Handy–Bessis bounds for the well 2x⁸ + 3x⁵ + x⁴ − 2x² + 4x

A particle on the whole line has H = ½p² + V, with V = 2x⁸ + 3x⁵ + x⁴ − 2x² + 4x and ħ = m = 1. Bound the lowest level, E₀.

Bounds, including derived ones, are rounded outwards (lower ones down, upper ones up). Widths come from the printed numbers.

The lowest state has no node, so μₜ = ∫xᵗψ dx are the moments of a positive measure. For a test function h, (H − E)h = R with
  R = −0.5h″ + (2x⁸ + 3x⁵ + x⁴ − 2x² + 4x − E)h.
At E = E₀, ∫Rψ dx = 0. Taking h = xᵗ gives
  2μₜ₊₈ + 3μₜ₊₅ + μₜ₊₄ − 2μₜ₊₂ + 4μₜ₊₁ − Eμₜ − 0.5t(t − 1)μₜ₋₂ = 0
With μ₀ = 1, in terms of E, μ₁, μ₂, μ₃, μ₄, μ₅, μ₆ and μ₇,
  μ₈ = 0.5E − 2μ₁ + μ₂ − 0.5μ₄ − 1.5μ₅
  μ₉ = 0.5Eμ₁ − 2μ₂ + μ₃ − 0.5μ₅ − 1.5μ₆
  μ₁₀ = 0.5 + 0.5Eμ₂ − 2μ₃ + μ₄ − 0.5μ₆ − 1.5μ₇
  μ₁₁ = −0.75E + 4.5μ₁ − 1.5μ₂ + 0.5Eμ₃ − 1.25μ₄ + 3.25μ₅ − 0.5μ₇

Their Hankel matrix must be positive. For instance,
  μ₆μ₈ − μ₇² = 0.5Eμ₆ − 2μ₁μ₆ + μ₂μ₆ − 0.5μ₄μ₆ − 1.5μ₅μ₆ − μ₇² ≥ 0
Where that fails, some h has R > 0, which the integral above forbids at E₀. At E = −3.5,
  h = x⁶ − 5x⁴ + 7x² + 2.4x + 2.5
  h″ = 30x⁴ − 60x² + 14
  R = 2x¹⁴ − 10x¹² + 3x¹¹ + 15x¹⁰ − 10.2x⁹ − 2x⁸ + 25x⁷ + 27.7x⁶ − 10.1x⁵ − 44x⁴ + 23.2x³ + 59.1x² + 18.4x + 1.75
R is positive, with minimum 0.17 at x ≈ −0.184. As h > 0 too, the local energy E + R/h exceeds E, and E₀ > −3.5 (Barta).
At E = −1,
  h = x⁸ + 2x⁷ − 3x⁶ − 4x⁵ + 6x⁴ − 3x² + 6x − 1.8
  h″ = 56x⁶ + 84x⁵ − 90x⁴ − 80x³ + 72x² − 6
  R = 2x¹⁶ + 4x¹⁵ − 6x¹⁴ − 5x¹³ + 19x¹² − 7x¹¹ − 23x¹⁰ + 26x⁹ + 17.4x⁸ − 11x⁷ − 44x⁶ − 21.4x⁵ + 55.2x⁴ + 16x³ − 11.4x² − 1.2x + 1.2
R is positive, with minimum 0.29 at x ≈ −0.423. Here h changes sign at x ≈ −1.44 and 0.351. Kept only where h < 0, so that hR < 0, the test function is a trial state of energy below E, so E₀ < −1.
The table has the best bounds found as more moments are used, each with an exactly checked h. Diagonalization guides the search for E. The interval's width is relative to the first excitation energy, E₁ − E₀ ≈ 4.23.

moments up to | matrix size | E₀ | width | seconds
x⁸ | 5 | ≥ −6.1 | — | 0.02
x¹⁰ | 6 | ≥ −6.1 | — | 0.03
x¹² | 7 | ≥ −4.5 | — | 0.03
x¹⁴ | 8 | [−3.2, 0.6] | 0.90 | 0.04
x¹⁶ | 9 | [−3.0, −1.5] | 0.35 | 0.05
x²⁰ | 11 | [−2.44, −2.07] | 0.087 | 0.08
x²⁴ | 13 | [−2.36, −2.280] | 0.019 | 0.1
x²⁸ | 15 | [−2.3067, −2.292] | 0.0035 | 0.2
x³² | 17 | [−2.3048, −2.3021] | 6.4×10⁻⁴ | 0.2
x⁴⁰ | 21 | [−2.302937, −2.302853] | 2.0×10⁻⁵ | 0.4

Any positive factor may multiply both the measure and the test function, which changes the recursion. With moments up to x²⁰, and factors scaled to the diagonalized state's size:

factor | E₀ | width
exp(−0.15x²) | [−2.46, −2.11] | 0.083
exp(−0.4x²) | [−2.50, −2.17] | 0.078
exp(−x²) | [−2.50, −2.20] | 0.071
exp(−0.07x⁴) | [−2.43, −2.17] | 0.061
exp(−0.2x⁴) | [−2.40, −2.270] | 0.031
exp(−0.5x⁴) | [−2.309, −2.281] | 0.0066

With the factor exp(−0.5x⁴),
  R = −0.5h″ + 2x³h′ + (2x⁸ − 2x⁶ + 3x⁵ + x⁴ + x² + 4x − E)h
  2μₜ₊₈ − 2μₜ₊₆ + 3μₜ₊₅ + μₜ₊₄ + (2t + 1)μₜ₊₂ + 4μₜ₊₁ − Eμₜ − 0.5t(t − 1)μₜ₋₂ = 0
At E = −3,
  h = x² − 0.3x + 0.4
  h′ = 2x − 0.3
  h″ = 2
  R = 2x¹⁰ − 0.6x⁹ − 1.2x⁸ + 3.6x⁷ − 0.7x⁶ + 0.9x⁵ + 5.4x⁴ + 3.1x³ + 2.2x² + 0.7x + 0.2
R is positive, with minimum 0.13 at x ≈ −1.06. Also h > 0, so E₀ > −3.
At E = −2,
  h = x⁶ − x⁴ + 0.4x³ − 2.2x² + 3.7x − 1
  h′ = 6x⁵ − 4x³ + 1.2x² − 4.4x + 3.7
  h″ = 30x⁴ − 12x² + 2.4x − 4.4
  R = 2x¹⁴ − 4x¹² + 3.8x¹¹ − 1.4x¹⁰ + 3.6x⁹ + 15.6x⁸ − 9.6x⁷ + 3.9x⁶ − 0.5x⁵ − 27.4x⁴ + 3.1x³ + 15.4x² + 2.2x + 0.2
R is positive, with minimum 0.12 at x ≈ −0.0746. Here h changes sign at x ≈ −1.70 and 0.337, so E₀ < −2.

moments up to | E₀ with this factor | width | seconds
x⁸ | ≥ −6.2 | — | 0.02
x¹⁰ | [−2.9, 3.2] | 1.4 | 0.03
x¹² | [−2.79, −1.5] | 0.30 | 0.04
x¹⁴ | [−2.74, −2.10] | 0.15 | 0.04
x¹⁶ | [−2.49, −2.21] | 0.066 | 0.05
x²⁰ | [−2.309, −2.281] | 0.0066 | 0.09
x²⁴ | [−2.3057, −2.3022] | 8.3×10⁻⁴ | 0.1
x²⁸ | [−2.30295, −2.30261] | 8.0×10⁻⁵ | 0.2
x³² | [−2.302921, −2.302884] | 8.7×10⁻⁶ | 0.3
x⁴⁰ | [−2.30289165, −2.30289128] | 8.7×10⁻⁸ | 0.5

Let E* be the lowest level for V = 2x⁸ + 3x⁵ + 0.5x⁴ − 2x² + 4x. With test functions exp(−0.5x⁴) h,
  R = −0.5h″ + 2x³h′ + (2x⁸ − 2x⁶ + 3x⁵ + 0.5x⁴ + x² + 4x − E)h
  2μₜ₊₈ − 2μₜ₊₆ + 3μₜ₊₅ + 0.5μₜ₊₄ + (2t + 1)μₜ₊₂ + 4μₜ₊₁ − Eμₜ − 0.5t(t − 1)μₜ₋₂ = 0
  μ₈ = 0.5E − 2μ₁ − 0.5μ₂ − 0.25μ₄ − 1.5μ₅ + μ₆
  μ₉ = 0.5Eμ₁ − 2μ₂ − 1.5μ₃ − 0.25μ₅ − 1.5μ₆ + μ₇
  μ₁₀ = 0.5 + 0.5E − 2μ₁ − 0.5μ₂ + 0.5Eμ₂ − 2μ₃ − 2.75μ₄ − 1.5μ₅ + 0.75μ₆ − 1.5μ₇
At E = −3.7,
  h = x² + 0.4
  h′ = 2x
  h″ = 2
  R = 2x¹⁰ − 1.2x⁸ + 3x⁷ − 0.3x⁶ + 1.2x⁵ + 5.2x⁴ + 4x³ + 4.1x² + 1.6x + 0.48
R is positive, with minimum 0.28 at x ≈ −1.10. Also h > 0, so E* > −3.7.
At E = −1,
  h = x⁴ − 2x² + 2x
  h′ = 4x³ − 4x + 2
  h″ = 12x² − 4
  R = 2x¹² − 6x¹⁰ + 7x⁹ + 4.5x⁸ − 10x⁷ + 14x⁶ + 5x⁵ − 9x⁴ − 2x³ + 2x + 2
R is positive, with minimum 0.54 at x ≈ −0.652. Here h changes sign at x ≈ −1.77 and 0, so E* < −1.
Moments up to x⁴⁰ put E* in [−2.66717765, −2.66717715], and E* − E₀ in [−0.36428637, −0.36428550].